Moment hierarchy for the spin-1 Heisenberg model on the Cairo pentagonal lattice, J = (1, 1)

Spins 1 sit on the infinite Cairo pentagonal lattice (the dual of the tiling 3².4.3.4). Its 2D cell has six sites (A1, A2, B1 to B4), and B2(0,−1) is B2 shifted by (0,−1) cells. Each cell's ten bonds form two symmetry classes:
class 1, J₁ = 1: A1–B1, A1–B2(0,−1), A1–B3, A1–B4, A2–B1(1,0), A2–B2, A2–B3, A2–B4(1,1) (making a connected net)
class 2, J₂ = 1: B1–B2, B3–B4(1,0) (making dimers)
H = Σ J Sᵢ·Sⱼ counts each bond once, with ħ = 1. Bound the ground-state energy per site, e.

Bounds and proved ranges are rounded outwards (lower ends down, upper ends up). Gaps and percentages come from the printed numbers.

Let c₁, c₂ be the means of ⟨S·S⟩ over each class. Then e = (4/3)c₁ + (1/3)c₂. Squares give a first bound. Their four-spin terms cancel by S×S = iS, and an unbonded pair is given its extreme S·S.
Let S be A1's spin, and L₁ the sum over B1, B2(0,−1), B3, B4. For U = −5S − L₁ + iS×L₁ and V = 5 + S·L₁,
  0 ≤ U†·U + V² = 75 + 27S·L₁ + 3L₁².
On average S·L₁ = 4c₁ and L₁² ≤ 20, so 108c₁ ≥ −135.
Let S be B1's spin, and L₁ the sum over A1, A2(−1,0) and L₂ the spin of B2. For U = −3.4 S − 0.8 L₁ − L₂ + iS×(0.8 L₁ + L₂) and V = 3.4 + S·(0.8 L₁ + L₂),
  0 ≤ U†·U + V² = 34.68 + 14.4 S·L₁ + 17.4 S·L₂ + 1.92 L₁² + 4.8 L₁·L₂ + 3L₂².
On average S·L₁ = 2c₁, S·L₂ = c₂, L₁² ≤ 6, L₁·L₂ ≤ 2 and L₂² = 2, so 28.8 c₁ + 17.4 c₂ ≥ −61.8.
Multiplying by 0.007237 and 0.01916 and adding gives e ≥ −2.16109 + R, with the remainder R = −0.00008 c₁ − 0.00006 c₂ (rounded away from zero). Since c₁ ≤ 1 and c₂ ≤ 1, R ≥ −0.00014. So e ≥ −2.1613.

Any state bounds e from above. These repeat a unit along the given cell vectors, perhaps with commuting or disjoint gates on top, so that interval arithmetic can evaluate them on the infinite lattice.
optimized unit | repeated by | e ≤
twelve unentangled spins | (1,1) (1,−1) | −1.2761
twelve spins with 20 commuting gates exp(−iθSᶻSᶻ), one a bond, in local axes | (1,1) (1,−1) | −1.5429
one 9-site, one 8-site and one 7-site cluster | (2,−2) (1,1) | −1.4940
one 9-site, one 8-site and one 7-site cluster joined by eight 3-site gates | (2,−2) (1,1) | −1.5963

The matrix ⟨P†Q⟩ over any list of operators is positive semidefinite in every state. A ground state averaged over symmetries keeps its energy, so entries can be equated under translations and 8 point operations, and many vanish or coincide by spin symmetries and time reversal. Optimizing over the remaining entries, or moments, is a semidefinite program, whose dual certificate is verified in interval arithmetic. Lists are centred on A1 and B1, with 1 included, and reach is the sum of an operator's sites' distances from the centre, in bonds. For example, with A1, B1, B3 as sites 0 to 2, the matrix's real part, summed over components, includes
P \ Q | S₀ | S₁ | S₂ | iS₀×S₁ | iS₀×S₂
S₀ | 2 | c₁ | c₁ | −c₁ | −c₁
S₁ | c₁ | 2 | ⟨S₁·S₂⟩ | c₁ | 0
S₂ | c₁ | ⟨S₁·S₂⟩ | 2 | 0 | c₁
iS₀×S₁ | −c₁ | c₁ | 0 | 4 − c₁ − ⟨(S₀·S₁)²⟩ | 2⟨S₁·S₂⟩ − Re⟨(S₀·S₁)(S₀·S₂)⟩
iS₀×S₂ | −c₁ | 0 | c₁ | 2⟨S₁·S₂⟩ − Re⟨(S₀·S₁)(S₀·S₂)⟩ | 4 − c₁ − ⟨(S₀·S₂)²⟩

rung | operators added (how many at each centre) | moments | e ≥ | relative gap to −1.5963 | uncertified c₁, c₂ | seconds
1 | Sᵢ to reach 1 (5+4) | 6 | −3.3334 | 109% | −2.00, −2.00 | <0.1
2 | Sᵢ to reach 4 (41+39) | 67 | −2.5523 | 60% | −1.41, −2.00 | <0.1
3 | Sᵢ·Sⱼ on bonds to reach 6 (32+31) | 146 | −2.5523 | 60% | −1.41, −2.00 | <0.1
4 | Sᵢ×Sⱼ on bonds to reach 6 (32+31) | 291 | −1.7899 | 12% | −1.01, −1.31 | 0.2
5 | rank-2 SᵢSⱼ on bonds to reach 6 (32+31) | 291 | −1.7899 | 12% | −1.01, −1.31 | 0.3
6 | products of spins two steps apart to reach 3 (66+51) | 827 | −1.7729 | 11% | −0.99, −1.35 | 1
7 | three-spin products to reach 3 (56+44) | 1339 | −1.7362 | 8.8% | −0.97, −1.32 | 2
8 | Sᵢ to reach 5 (61+59); Sᵢ·Sⱼ on bonds to reach 8 (56+53); Sᵢ×Sⱼ on bonds to reach 11 (116+113); rank-2 SᵢSⱼ on bonds to reach 8 (56+53); products of spins two steps apart to reach 6 (258+237); three-spin products to reach 6 (152+144) | 6946 | −1.7176 | 7.6% | −0.96, −1.30 | 100
Rank 2 is the symmetric traceless part of the tensor product, and pairs two steps apart get all three products. Three-spin products live on connected triples, as Sᵢ(Sⱼ·Sₖ) and Sᵢ·(Sⱼ×Sₖ). The levels of a two-arm star require c₁ + c₂ ≥ −3, but rungs 1, 2 and 3 have −4.00, −3.41 and −3.41. Rung 4 has −2.32.

Starting from rung 7's −1.7362, each group of operators is either dropped or extended by one shell, and the extensions' gains were used to choose rung 8:
operators | e ≥ if dropped | next reach (how many) | moments | e ≥ if extended
Sᵢ | −1.7845 | 5 (61+59) | 1577 | −1.7353
Sᵢ·Sⱼ on bonds | −1.7523 | 7 (52+49) | 1453 | −1.7359
Sᵢ×Sⱼ on bonds | −1.8187 | 7 (52+49) | 1566 | −1.7289
rank-2 SᵢSⱼ on bonds | −1.7362 | 7 (52+49) | 1680 | −1.7362
products of spins two steps apart | −1.7500 | 4 (114+108) | 1852 | −1.7324
three-spin products | −1.7729 | 5 (104+96) | 2394 | −1.7321
Dropping Sᵢ×Sⱼ on bonds costs most, 0.0825 or 59% of that rung's gap. Of the extensions that were run, that of Sᵢ×Sⱼ on bonds gains most, 0.0073 or 5.2% of that rung's gap.

Rung 8 raises the −2.1613 worked out above to −1.7176, with a separate certificate that isn't printed. So −1.7176 ≤ e ≤ −1.5963, which is 0.3202 to 0.4415 below the unentangled state's −1.2761. Diagonalizing 12 sites with periods (1,1) (1,−1) gives an uncertified −1.7088. Minimizing and maximizing a mean under rung 7 and e ≤ −1.5963 bounds it too.
symmetry-averaged mean | rung 8, uncertified | best trial state | proved range
c₁ | −0.964 | −0.870 | −1.111 to −0.767
c₂ | −1.296 | −1.311 | −1.721 to −0.347
S·S on A1–B2 (2 steps) | 0.468 | not run | −0.236 to 0.733
S·S on A1–A2 (2 steps) | 0.171 | not run | −0.358 to 0.734
S·S on A1–B1(1,0) (3 steps) | 0.210 | not run | −0.943 to 0.888
S·S on A1–A1(1,0) (3 steps) | −0.482 | not run | −1.345 to 0.691
S·S on A1–B1(−1,0) (4 steps) | 0.473 | not run | not run

At other values of J₂, rung 7 and a state with commuting gates, its repeating unit and angles chosen afresh for each row, give these bounds, beside the rung's uncertified means:
J₂ | e ≥ | e ≤ | relative gap | c₁ | c₂ | S·S on A1–B2
0.25 | −1.5552 | −1.5002 | 3.7% | −1.21 | 0.77 | −0.72
0.5 | −1.5451 | −1.4280 | 8.2% | −1.06 | −0.81 | 0.17
0.75 | −1.6314 | −1.4402 | 13% | −1.00 | −1.18 | 0.42
1.25 | −1.8498 | −1.6508 | 12% | −0.95 | −1.40 | 0.55
1.5 | −1.9691 | −1.7627 | 12% | −0.93 | −1.46 | 0.58
2 | −2.2195 | −1.9958 | 11% | −0.89 | −1.54 | 0.60